Delsarte–Yudin bounds for 52 particles on the sphere S² with the harmonic contact repulsion max(0, 1 − r/1.7)²

N = 52 classical particles lie on the unit sphere in ℝ³, and r is the chord between two. The energy E sums max(0, 1 − r/1.7)² over all 1326 pairs, and E₀ is its minimum. Particles may coincide.

Bounds are rounded outwards (lower ones down, upper ones up). Gaps and the slack on the trial come from the printed bounds.

Write max(0, 1 − r/1.7)² as f(t), with t = x·y = 1 − r²/2. The zonal polynomials of S² are P₁ = t, P₂ = (3t² − 1)/2, P₃ = (5t³ − 3t)/2, P₄ = (35t⁴ − 30t² + 3)/8, P₅ = (63t⁵ − 70t³ + 15t)/8, … By the addition theorem, each structure factor S_k = 1 + (1/26) Σ_pairs P_k(t) is a sum of squares. For h = Σ c_k P_k,
E = 1352 c₀ − 26 h(1) + Σ_pairs (f − h) + 26 Σ_(k≥1) c_k S_k,
so E₀ ≥ 1352 c₀ − 26 h(1) if h ≤ f and c₁, c₂, … ≥ 0. Numerically f = 0.120 + 0.257 P₁ + 0.215 P₂ + 0.112 P₃ + 0.0569 P₄ + 0.0411 P₅ + 0.0294 P₆ + 0.0203 P₇ + 0.0168 P₈ + … No coefficient with 1 ≤ k ≤ 20 is below −10⁻⁵.

Linear programs find h, and interval arithmetic proves h ≤ f. The dual optimum (uncertified) gives a particle w partners at each contact point t, and its first negative S_k shows the least degree worth trying next.
degree | t (w) with w ≥ 0.01 | f(t) | lower bound | next S_k ≤ −0.002 (k ≤ 30) | seconds
1 | −0.02 (51) | 0.026 | 33 | S₂ = −24 | 0.04
2 | −1 (12.7), 0.307 (38.3) | 0, 0.095 | 93.9 | S₃ = −27 | 0.04
3 | −0.586 (25.4), 0.545 (25.6) | 0, 0.193 | 127.8 | S₄ = −18 | 0.08
4 | −1 (5.6), −0.306 (26.1), 0.654 (19.3) | 0, 0.002, 0.261 | 132.41 | S₅ = −19 | 0.05
5 | −0.78 (14.1), −0.024 (22.6), 0.735 (14.3) | 0, 0.025, 0.327 | 136.50 | S₆ = −14 | 0.06
7 | −0.865 (8.8), −0.36 (16.4), 0.3 (16.5), 0.814 (9.3) | 0, 0.001, 0.092, 0.411 | 139.250 | S₈ = −11 | 0.1
9 | −0.939 (4), −0.708 (7.7), −0.36 (10.4), 0.079 (12.1), 0.526 (10.6), 0.857 (6.3) | 0, 0, 0.001, 0.041, 0.183, 0.47 | 140.091 | S₁₀ = −1.9 | 0.07
12 | −0.943 (3.8), …, 0.073 (10.5), 0.393 (5.4), 0.601 (6.9), 0.864 (5.7) | 0, …, 0.04, 0.124, 0.225, 0.481 | 140.1350 | S₁₄ = −0.70 | 0.09
30 | −0.954 (2.8), …, 0.519 (4.7), 0.601 (4.4), 0.721 (0.44), 0.864 (5.6) | 0, …, 0.179, 0.225, 0.314, 0.481 | 140.1633 | – | 0.2

The best of 300 descents has, numerically, the point group C3v and 13 kinds of site, with t from −0.988 to 0.892. Its S_k start 5×10⁻⁸, 3.7×10⁻⁶, 7.5×10⁻⁵, 0.00027, 0.00042, 0.00056, 0.0016, 0.0071. Its verified energy gives 140.1633 ≤ E₀ ≤ 140.2038. Random positions average 159.67, so the correlation energy (the amount that the upper bound saves) is 19.47. Relative to the correlation energy, the gap is 551% at degree 1, 238% at 2, 64% at 3, 40% at 4, 19% at 5, 4.9% at 7, 0.58% at 9, 0.35% at 12 and 0.21% at 30.

A short certificate is exactly
h = 0.118754 + 0.25231 P₁ + 0.2076 P₂ + 0.10283 P₃ + 0.04598 P₄ + 0.02909 P₅ + 0.0167 P₆ + 0.00766 P₇ + 0.00451 P₈ + 0.00199 P₉,
with h ≤ f proved on 28 subintervals. It has h(1) = 0.787424 against f(1) = 1, so E₀ ≥ 140.082. Its slack on the trial is 0.122. From unrounded values, the S_k supply 4.0% of that, including S₉ (2.1%). The table shares out the rest, assigning the trial's pairs to the nearest local minimum of f − h.
t | P₁, P₂, P₃, P₄, P₅, P₆, P₇, P₈, P₉ | f | h | pairs | share of slack
−0.938 | −0.938, 0.82, −0.656, 0.462, −0.256, 0.054, 0.124, −0.266, 0.361 | 0 | −0.000009 | 105 | 3.8%
−0.709 | −0.709, 0.254, 0.172, −0.405, 0.378, −0.155, −0.121, 0.296, −0.289 | 0 | −0.000005 | 207 | 10.1%
−0.36 | −0.36, −0.306, 0.423, −0.038, −0.314, 0.239, 0.11, −0.283, 0.095 | 0.000891 | 0.000884 | 273 | 21.9%
0.079 | 0.079, −0.491, −0.117, 0.352, 0.144, −0.272, −0.163, 0.214, 0.177 | 0.040661 | 0.040650 | 315 | 16.4%
0.526 | 0.526, −0.085, −0.425, −0.328, 0.03, 0.302, 0.269, 0.001, −0.238 | 0.182554 | 0.182549 | 270 | 21.8%
0.857 | 0.857, 0.602, 0.288, −0.019, −0.26, −0.393, −0.402, −0.302, −0.132 | 0.469798 | 0.469797 | 156 | 22.0%

The same h gives E₀ ≥ 0.059377N² − 0.393712N for every N.
N | lower | upper
50 | 128.756 | 128.864
51 | 134.360 | 134.470
52 | 140.082 | 140.2038
53 | 145.923 | 146.057
54 | 151.882 | 152.032